Weighted cluster bounds for the extended Hubbard model of polypyrrole

An infinite chain of C4H3N units is modelled by one π orbital on each of the sites A, B, C, D (carbon); E (NH). Each cell's bonds, with the far end's cell offset in brackets, are of four types:
  α: A–B, C–D, with t = 2.6
  β: B–C, with t = 2.2
  γ: D–A(1), with t = 2.2
  δ: A–E, D–E, with t = 2.1
Coordination numbers are 3 for A and D, and 2 for B, C and E.

  H = Σ_bonds [−t T_ij + V q_i q_j] + Σ_sites [(U/2) q_i² + ε q_i],

with T_ij = Σ_σ (c†_iσ c_jσ + h.c.) and q_i = n_i − Z_i. Here V = 4 and U = 10; ε = 0, Z = 1 on A, B, C and D; ε = −1, Z = 2 on E. Energies are in eV. There are n = 11/10 electrons per site, or 11/2 per cell (the neutral chain has 6 per cell, so it is doped), and e is the ground-state energy per site. How well do clusters of 2 to 7 sites bound e from below?

Bounds are rounded outwards (lower ones down, upper ones up), and levels are rounded down unless marked “about”. Unless stated otherwise, gaps and percentages come from the printed numbers.

Single bonds. Sharing each site's terms equally among its bonds writes H − μ Σ q_i, with μ = −1, as a sum of two-site operators h.
  α, 2 per cell (1 = A, 2 = B): h = −2.6 T_12 + 4 q_1 q_2 + (5/3) q_1² + 2.5 q_2² + (1/3) q_1 + 0.5 q_2. With N = 0 to 4 electrons the lowest levels are 22/3, 5/3 − (1/15)√1546 ≥ −0.9547, −5.1200, 2.5 − 0.1√701 ≥ −0.1477 and 9.
  β, 1 per cell (1 = B, 2 = C): h = −2.2 T_12 + 4 q_1 q_2 + 2.5(q_1² + q_2²) + 0.5(q_1 + q_2). The levels are 8, −0.2, 0.5 − 0.1√1961 ≥ −3.9284, 0.8 and 10.
  γ, 1 per cell (1 = D, 2 = A): h = −2.2 T_12 + 4 q_1 q_2 + (5/3)(q_1² + q_2²) + (1/3)(q_1 + q_2). The levels are 20/3, −13/15, −4.7460, −0.2 and 8.
  δ, 2 per cell (1 = A, 2 = E): h = −2.1 T_12 + 4 q_1 q_2 + (5/3) q_1² + 2.5 q_2² + (1/3) q_1. The levels are 58/3, 6.5537, −1.8166, 0.25 − 0.05√1789 ≥ −1.8649 and 2.
A cell has ⟨Σ q_i⟩ = −0.5, so e ≥ [2 × (−5.12) − 3.9284 − 4.746 + 2 × (−1.8649) + 1 × 0.5]/5 ≥ −4.4289.

Upper bounds come from trial states. Uncorrelated sites, filled at random so as to minimize just the on-site terms, have energy 0.55. A Hartree–Fock state in a doubled cell (local spins up to 0.21, a net spin of 0.04 per site, densities that differ by up to 0.12 on equivalent sites) gives e ≤ −1.2883. Matrix-product states of bond dimension 16, 40 and 100 give e ≤ −1.5136, −1.5534 and −1.5611. A gap is the distance from a lower bound to −1.5611, relative to the energy 0.55 + 1.5611 = 2.1111 gained over the uncorrelated sites.

Anderson's clusters. Averaging a ground state over the lattice's symmetries keeps its energy and gives equivalent terms equal means. The equivalent sites are A ~ D and B ~ C. So if a cluster operator h has the same total coefficient, for each type of term, as one cell of H − μ Σ q_i, then 5e + 0.5μ = ⟨h⟩, which is at least the lowest level λ of h over all sectors of particle number and Sᶻ. Each bound has its own best μ, and a cluster's means refer to a mixture of the lowest states of h with the right density. Several clusters (I, II, …) may share h, and then their λ add. In equal sharing, each of them counts once for every symmetric copy that it has per cell. The table gives the lower bound on e when each total is shared equally, and when the shares are optimized. Sites are named by position, so B1 is site B of cell 1.
row | sites | shape | bonds | largest sector | equal weights | optimized | gap | seconds
(a) | A0 B0 C0; D0 E0 A1; C0 D0 A1 | path; path; path | 1α 1β; 1γ 1δ; 1α 1γ | 9 | −3.0284 | −2.6501 | 52% | 0.4
(b) | A0 B0 C0; D0 E0 A1; A0 D0 E0 | path; path; path | 1α 1β; 1γ 1δ; 2δ | 9 | −3.2532 | −2.7791 | 58% | 0.4
(c) | C0 D0 E0 A1; A0 B0 C0 D0; A0 B0 D0 E0 | star; path; path | 1α 1γ 1δ; 2α 1β; 1α 2δ | 36 | −2.6807 | −2.0524 | 23% | 0.9
(d) | B0 C0 D0 E0 A1; A0 B0 C0 D0 E0 | tree; 5-ring | 1α 1β 1γ 1δ; 2α 1β 2δ | 100 | −2.1640 | −1.8948 | 16% | 0.8
(e) | A0 B0 C0 D0 E0 A1 | 5-ring, one dangling site | 2α 1β 1γ 2δ | 400 | −1.9524 | −1.7824 | 10% | 0.9
(f) | A0 B0 C0 D0 E0 A1 B1 | 5-ring, two dangling sites | 3α 1β 1γ 2δ | 1225 | −1.9416 | −1.7509 | 9.0% | 3
(g) | D0 A1 B1 C1 D1 E1 A2 | 5-ring, two dangling sites | 2α 1β 2γ 2δ | 1225 | −1.9193 | −1.7107 | 7.1% | 2
Optimized, (d) with 5 sites beats every equal-weight row.

Number the sites as listed, from 1. Row (b) has bonds α 12, β 23 in I, γ 13, δ 12 in II and δ 13 23 in III. Its optimized weights, at μ = −2.39, round to
  h on I = −5.2 T_12 − 2.2 T_23 + 2.81 q_1² + 9.44 q_2² + 0.56 q_3² + 8 q_1 q_2 + 4 q_2 q_3 + 2.01 q_1 + 4.34 q_2 + 0.44 q_3.
  h on II = −2.2 T_13 − 2.71 T_12 + 4.83 q_1² + 1.62 q_3² + 1.77 q_2² + 4 q_1 q_3 + 4.09 q_1 q_2 + 0.24 q_2 + 0.79 q_1 + 0.72 q_3.
  h on III = −1.49(T_13 + T_23)/2 + 0.74(q_1² + q_2²)/2 + 3.23 q_3² + 3.91(q_1 q_3 + q_2 q_3)/2 + 1.15 q_3 + 1.26(q_1 + q_2)/2.
With 0, 1, 2, … electrons the lowest levels are about 18.02, −1.83, −9.300, −9.305, −9.307, 3.80, 31.60 on I; 23.72, 6.23, −3.63, −4.783, −4.784, 0.55, 11.96 on II; 17.92, 5.35, −1.003, −1.004, −1.002, −0.55, 2.00 on III. The proved minima give e ≥ [−9.3074 − 4.7841 − 1.0037 + 2.39 × 0.5]/5 ≥ −2.7801. A separate certificate, not shown, has less rounded coefficients, and its own minima over all particle numbers give −2.7791.

Row (e) has bonds α 12 34, β 23, γ 46, δ 15 45. Its optimized weights, at μ = −2.27, round to
  h = −1.2 T_12 − 4 T_34 − 2.2 T_23 − 2.2 T_46 − 1.27 T_15 − 2.93 T_45 + 1.49 q_1² + 7.21 q_4² + 1.3 q_6² + 4.05 q_2² + 5.95 q_3² + 5 q_5² + 2.76 q_1 q_2 + 5.24 q_3 q_4 + 4 q_2 q_3 + 4 q_4 q_6 + 2.56 q_1 q_5 + 5.44 q_4 q_5 + 1.27 q_5 + 0.96 q_1 + 3.35 q_4 + 0.23 q_6 + 1.9 q_2 + 2.64 q_3.
The levels are about 60.38, 33.39, 14.38, 3.66, −3.54, −8.06, −10.045, −10.049, −8.91, −3.91, 5.56, 21.53, 45.08. The proved minimum gives e ≥ [−10.0490 + 2.27 × 0.5]/5 = −1.7828. A separate certificate with less rounded coefficients gives −1.7824.

Row (g) has bonds α 23 45, β 34, γ 12 57, δ 26 56. In its certificate, at μ = −2.87, h is the sum over rows of the coefficient times the average of the operators.
operators | equal share | mean at equal shares (uncertified) | optimized coefficient, rounded
q_i² on A and D, total 10:
  q_1², q_7² | 1/2 | 0.22 | 1.05
  q_2², q_5² | 1/2 | 0.48 | 8.95
q_i on A and D, total 5.74:
  q_1, q_7 | 1/2 | −0.17 | 0.54
  q_2, q_5 | 1/2 | 0.17 | 5.2
The terms that leave no choice add −5.2(T_23 + T_45)/2 − 2.2 T_34 − 2.2(T_12 + T_57)/2 − 4.2(T_26 + T_56)/2 + 10(q_3² + q_4²)/2 + 5 q_6² + 8(q_2 q_3 + q_4 q_5)/2 + 4 q_3 q_4 + 4(q_1 q_2 + q_5 q_7)/2 + 8(q_2 q_6 + q_5 q_6)/2 + 1.87 q_6 + 5.74(q_3 + q_4)/2.
The levels are about 56.78, 34.18, 17.41, 5.46, −2.71, −7.83, −9.77, −9.988, −9.989, −8.87, −7.09, 1.42, 12.86, 28.29, 47.48. The proved minimum gives e ≥ [−9.9894 + 2.87 × 0.5]/5 ≥ −1.7109. A separate certificate with less rounded coefficients gives −1.7107. Equal weights let ⟨q_2⟩ exceed ⟨q_1⟩ by 0.34, and the optimum brings both to about −0.06.

Reweighting (g) gains 0.2086, or 58% of its gap at equal weights. By the unrounded bounds of separate runs, reweighting only q_i² gives 46% of that gain and only q_i gives 38%.

The gap 0.1496 of (g) splits among the terms of H by the difference of their uncertified means:
term | coefficient per site | mean in the bound | in the best trial state | part of the gap
T_ij on α bonds | −1.04 | 1.21269 | 1.17266 | 0.042
T_ij on β bonds | −0.44 | 1.14641 | 1.15829 | −0.005
T_ij on γ bonds | −0.44 | 1.08538 | 0.91506 | 0.075
T_ij on δ bonds | −0.84 | 0.72200 | 0.69848 | 0.020
q_i² on A and D | 2 | 0.40774 | 0.39804 | −0.019
q_i² on B and C | 2 | 0.36654 | 0.36321 | −0.007
q_i² on E | 1 | 0.23917 | 0.23386 | −0.005
q_i q_j on α bonds | 1.6 | −0.18621 | −0.17622 | 0.016
q_i q_j on β bonds | 0.8 | −0.17026 | −0.16984 | 0.0003
q_i q_j on γ bonds | 0.8 | −0.17847 | −0.14663 | 0.025
q_i q_j on δ bonds | 1.6 | −0.07330 | −0.06772 | 0.009
q_i on E | −0.2 | −0.22705 | −0.22265 | −0.001

Result: −1.7107 ≤ e ≤ −1.5611 eV, a gap of 7.1%. The lower bound comes from the separate certificate for row (g). The best mean-field energy found, −1.2883, is too high by 0.2728 to 0.4224.